An acceptor in a spherical valence band in an exchange field

The Luttinger parameters are γ₁ = 1 and γ₂ = γ₃ = 0.2. With spin-3/2 matrices J, in effective atomic units, H = 0.75p² − 0.2(p·J)² − J_z − 1/r. Enclose E, the lowest level with F_z = L_z + J_z = 5/2 and odd parity, in the 3D continuum.

Bounds are rounded outwards (lower ones down, upper ones up). Gaps and percentages come from the printed numbers.

The bands' inverse masses are 0.6 and 1.4. At p = 0 the states J_z = 3/2, 1/2, −1/2, −3/2 have energies −1.5, −0.5, 0.5 and 1.5, so the lowest edge is E₀ = −1.5. The kinetic energy is ½p·Gp for a 12×12 matrix G, whose symmetric choice has eigenvalues 0.2 (×4), 1.2 (×6) and 2 (×2). The momenta commute, so 0.4iε_abc J_c can be added to G_ab for free, which makes them 0.6 (×10) and 3 (×2).

The kinetic energy is at least 0.3p², and the sector's lowest Coulomb level has n = 2, so E ≥ −1/(2·0.6·2²) − 1.5 ≥ −1.7084. From above, the trial function r e^(−λr) with nℓ, m, spin = 2p, 1, 3/2 has ⟨H⟩ = 0.54λ² − 0.5λ − 1.5, and λ = 0.46 gives E ≤ −1.6157.

To prove E ≥ ε, show that H − ε has no negative eigenvalue. For a share t of the kinetic energy, write H − ε = [t(p² + λ²)/2 − 1/r] + W. The bracket is diagonal in the Sturmians, which are Coulomb functions with the common exponent λ and ⟨1/r⟩ = 1. Its entries are tλn − 1, with n = radial nodes + ℓ + 1, so only the first few are negative. W is a sum of squares ‖Xψ‖². Projecting each Xψ on a few Sturmians can only lower it, and leaves a finite matrix (Bazley–Fox).

Take t = 0.59, λ = 0.7 and ε = −1.6446, so that W = ½p·(G − 0.59)p + diag(0.00005, 1.00005, 2.00005, 3.00005). Drop the last term, which is positive. Let c₁ to c₆ be ψ's coefficients on (nℓ, m, spin) = (2p, 1, 3/2), (3p, 1, 3/2), (4p, 1, 3/2), (4f, 3, −1/2), (4f, 2, 1/2), (4f, 1, 3/2). The bracket is nonnegative on all others, and on these it gives
  −0.174c₁² + 0.239c₂² + 0.652c₃² + 0.652c₄² + 0.652c₅² + 0.652c₆².
Projected on n ≤ 3, the term in p·(G − t)p adds
  0.2862(c₁ + 0.004076c₂ − 0.3136c₃ + (45√3/92)c₄ − (45√2/92)c₅ + (9√15/92)c₆)²
  + 0.003495(c₂ + (√10/5)c₃ − (8√3/49)c₄ + (8√2/49)c₅ − (8√15/245)c₆)²
  + 0.001750(c₃)²
  + 0.009536(c₄ − 0.3670c₅ + (8√5/89)c₆)²
  + 0.006823(c₅ − 0.1263c₆)²
  + 0.005613(c₆)².
The sum has the diagonal 0.112, 0.242, 0.683, 0.867, 0.797, 0.699. Eliminating c₆ down to c₁ gives the pivots 0.699, 0.789, 0.822, 0.673, 0.242, 0.0028. With no negative pivots, E ≥ −1.6446.

Now every square is projected on n ≤ N + 1 and ℓ ≤ max ℓ + 1. The upper bound is Rayleigh–Ritz's on n ≤ N, with its own λ, and both are checked in interval arithmetic.
N | max ℓ | functions | λ | t | lower | upper | gap/binding | seconds, given λ
2 | 1 | 1 | 0.7 | 0.58 | −1.645 | −1.6156 | 0.24 | 0.1
3 | 2 | 2 | 0.65 | 0.59 | −1.6263 | −1.6157 | 0.088 | 0.1
4 | 3 | 6 | 0.8 | 0.38 | −1.6219 | −1.61980 | 0.017 | 0.09
6 | 5 | 18 | 0.8 | 0.37 | −1.62075 | −1.620515 | 0.0019 | 0.1
8 | 6 | 34 | 1 | 0.24 | −1.620624 | −1.620587 | 3.1e-4 | 0.1
11 | 7 | 74 | 1 | 0.24 | −1.6206061 | −1.6206004 | 4.7e-5 | 0.1
15 | 8 | 122 | 1.2 | 0.16 | −1.62060205 | −1.62060135 | 5.8e-6 | 0.2
21 | 9 | 242 | 1.5 | 0.1 | −1.620601517 | −1.620601459 | 4.8e-7 | 0.3
The binding energy obeys 0.120601459 ≤ E₀ − E ≤ 0.120601517, and relative gaps use its lower end. The earlier lower bounds fall short of the best upper one by 73% (heaviest mass) and 20% (the worked projection).

Keeping only the lowest angular momenta, at N = 11 and the same λ, with t searched afresh:
max ℓ | its weight in ψ at N = 21 (uncertified) | lower | upper
1 | 0.9789 | −1.651 | −1.6157
3 | 0.0208 | −1.62089 | −1.620503
5 | 2.9e-4 | −1.6206086 | −1.6205992

The best Ritz function's moments (uncertified), with the first trial's in brackets, are ⟨1/r⟩ ≈ 0.245 (0.230), ⟨r⟩ ≈ 5.14 (5.43), ⟨p²⟩ ≈ 0.249 (0.212), ⟨J_z⟩ ≈ 1.50 (1.50) and ⟨J_z²⟩ ≈ 2.25 (2.25).

Other levels, bounded the same way:
sector | level | lower | upper | level − E ≥ | ≤
F_z = 3/2, even | 1 | −2.05187 | −2.05182 | −0.43127 | −0.43121
F_z = 1/2, even | 1 | −1.56233 | −1.56232 | 0.05827 | 0.05829
F_z = 3/2, odd | 1 | −1.65977 | −1.65976 | −0.03917 | −0.03915

Varying the coefficient of −J_z:
coefficient of −J_z | E₀ | binding at least | at most
0 | 0 | 0.14035 | 0.14036
0.5 | −0.75 | 0.12250 | 0.12251
1 | −1.5 | 0.12060 | 0.12061
2 | −3 | 0.11945 | 0.11946
4 | −6 | 0.11880 | 0.11881